The spatial extent of dichlorine from energy bounds alone

Dichlorine, Cl₂, has a bond of 2.01 Å along z. Ĥ is the Coulomb Hamiltonian of 10 electrons (24 more are frozen) in 8 orbitals: 5σg² 2πu⁴ 2πg⁴ of Hartree–Fock (RHF) in cc-pVTZ, and the span of their 3 most occupied MP2 natural virtuals. Its rounded integrals define a finite-basis problem, not the continuum one. Energies are in mEh, with totals counted from E(RHF) = −918.998 Eh. The Fock levels are 5σg −593, 2πu −566, 2πg −445, 5σu 112 and 3πu 551. Percentages are uncertified weights of vectors in excitations i → a of the RHF determinant (only the largest are listed).

ψ is the lowest of 178 ¹Ag states (in D₂h), and A is the spatial extent, Σr² over the 10 active electrons, about the centre of nuclear charge (in a₀²). Operators are projected on these states. Enclose ⟨A⟩ in ψ from the concavity of the lowest energy of Ĥ + λA, using a sharp floor under the second level and these trial states, found anew at each λ in fixed orbitals: configuration interaction truncated by excitation rank. Bounds are rounded outwards. Widths are taken from the printed bounds; other table entries, intermediate steps and diagnostics use unrounded values.

As exceptions, the worked example's bounds on ⟨A⟩, its δ, each λ* and ratios quoted in the text come from the printed numbers. The Ritz bound U is rounded up, and Temple's L down.

Shell by shell, RHF gives 2×7.930 (5σg) + 4×6.969 (2πu) + 4×8.196 (2πg) ≈ 76.52. A's spectrum lies between A₋ = 65.7 and A₊ = 84.6. With ψ as a trial state, the lowest ¹Ag level of Ĥ + λ(A − 76.5) obeys E₀(λ) ≤ E₀(0) + λ(⟨A⟩ − 76.5). So ⟨A⟩ is enclosed by a Ritz bound U ≥ E₀(0) and Temple's L = E − σ²/(β − E) ≤ E₀(±λ), where E and σ are a trial state's mean energy and spread. β is the second level (at λ = 0, 84% 2πg² → 5σu²) rounded down, and is proved by an untimed Cholesky factorization after lifting the lowest state. λ is in mEh per a₀².

CISDT (68 functions) has U = −50.62. At λ = 20, L = −61.164 − 60.740²/(317 + 61.164) > −70.93, so ⟨A⟩ ≥ 76.5 + (−70.93 + 50.62)/20 ≈ 75.4. At λ = −20, L = −53.495 − 46.126²/(403 + 53.495) ≈ −58.16, so ⟨A⟩ ≤ 76.5 + (−50.62 + 58.16)/20 ≈ 76.9.
λ | E | σ | β | L | ⟨A⟩
−100 | −192.13 | 37.4 | 404 | −194.48 | ≤ 78.0
−50 | −82.42 | 35.2 | 427 | −84.86 | ≤ 77.2
−20 | −53.50 | 46.1 | 403 | −58.16 | ≤ 76.9
−10 | −50.39 | 50.1 | 387 | −56.13 | ≤ 77.1
−5 | −50.09 | 52.0 | 378 | −56.41 | ≤ 77.7
0 | −50.62 | 53.9 | 368 | −57.57 | –
5 | −52.00 | 55.7 | 356 | −59.61 | ≥ 74.7
10 | −54.21 | 57.4 | 344 | −62.50 | ≥ 75.3
20 | −61.16 | 60.7 | 317 | −70.93 | ≥ 75.4
50 | −102.04 | 69.6 | 214 | −117.37 | ≥ 75.1
100 | −233.86 | 88.1 | −28 | −271.60 | ≥ 74.2

Summed over excited states, the uncertified curvature −E₀″(0) is χ = 2×0.675²/757 (57% 2πu² → 5σu²) + 2×0.981²/840 (54% 5σg² → 5σu²) + 2×3.55²/874 (78% 2πu → 3πu) + 2×0.605²/1047 (93% 5σg 2πg → 5σu 3πu) + … ≈ 0.0336. If the uncertainty δ = U − L(0) = 6.95 and χ stayed constant, ±λ would give a width of 2δ/λ + χλ, which is least, 1.4, at λ* = √(13.90/0.0336) ≈ 20. Of the actual 1.5, rounding aside, about 48% comes from curvature, 44% from the errors of L and the rest from the error of U. Upper bounds E cannot replace L: doing so at λ = ±0.5 would claim [76.3008, 76.3176], and miss the true 76.2934.

For each trial space, trying round λ in a range set by λ*, the excitation gap and A's spread, and with the width in units of 0.228, the distance from RHF's 76.521 to the uncertified true 76.293:
trial | dimension | ms each | δ | λ* | best λ tried | lower | upper | width
RHF | 1 | <0.1 | 200 | 110 | ±50 | A₋ | 83 | 76
CISD | 26 | 0.2 | 11 | 26 | ±20 | 75.3 | 77.4 | 9.2
CISDT | 68 | 0.5 | 7.0 | 20 | ±20 | 75.4 | 76.9 | 6.6
CISDTQ | 138 | 0.8 | 0.29 | 4.2 | ±5 | 76.15 | 76.44 | 1.3
CISDTQ5 | 166 | 1 | 0.023 | 1.2 | ±1 | 76.252 | 76.333 | 0.36

From CISDT to CISDTQ5, δ shrinks 300-fold and the width 19-fold. The RHF value, 76.5215, is first excluded by CISDTQ, and CISDTQ5 proves that correlation in this space lowers ⟨A⟩ by 0.188 to 0.270 a₀². Of the uncertified shift, −0.228, changes of occupation (chiefly 5σg −0.044, 2πu −0.008, 2πg −0.024, 5σu +0.046 and 3πu +0.030) supply −0.070. The other −0.158 is off-diagonal, A_pq times the density matrix, with its largest term from 2πu–3πu (4×2.06×(−0.0191) ≈ −0.16).

Varying Cl–Cl, with new orbitals, CISDTQ5 gives:
Cl–Cl | RHF value | β − U | δ | λ | lower | upper
1.70 Å | 66.74 | 673 | 0.019 | ±1 | 66.508 | 66.580
2.01 Å | 76.52 | 420 | 0.023 | ±1 | 76.252 | 76.333
2.40 Å | 91.1 | 195 | 0.043 | ±2 | 90.81 | 90.92
2.70 Å | 104.39 | 101 | 0.089 | ±2 | 104.12 | 104.27

So ⟨A⟩ rises at each step from 1.70 Å to 2.70 Å.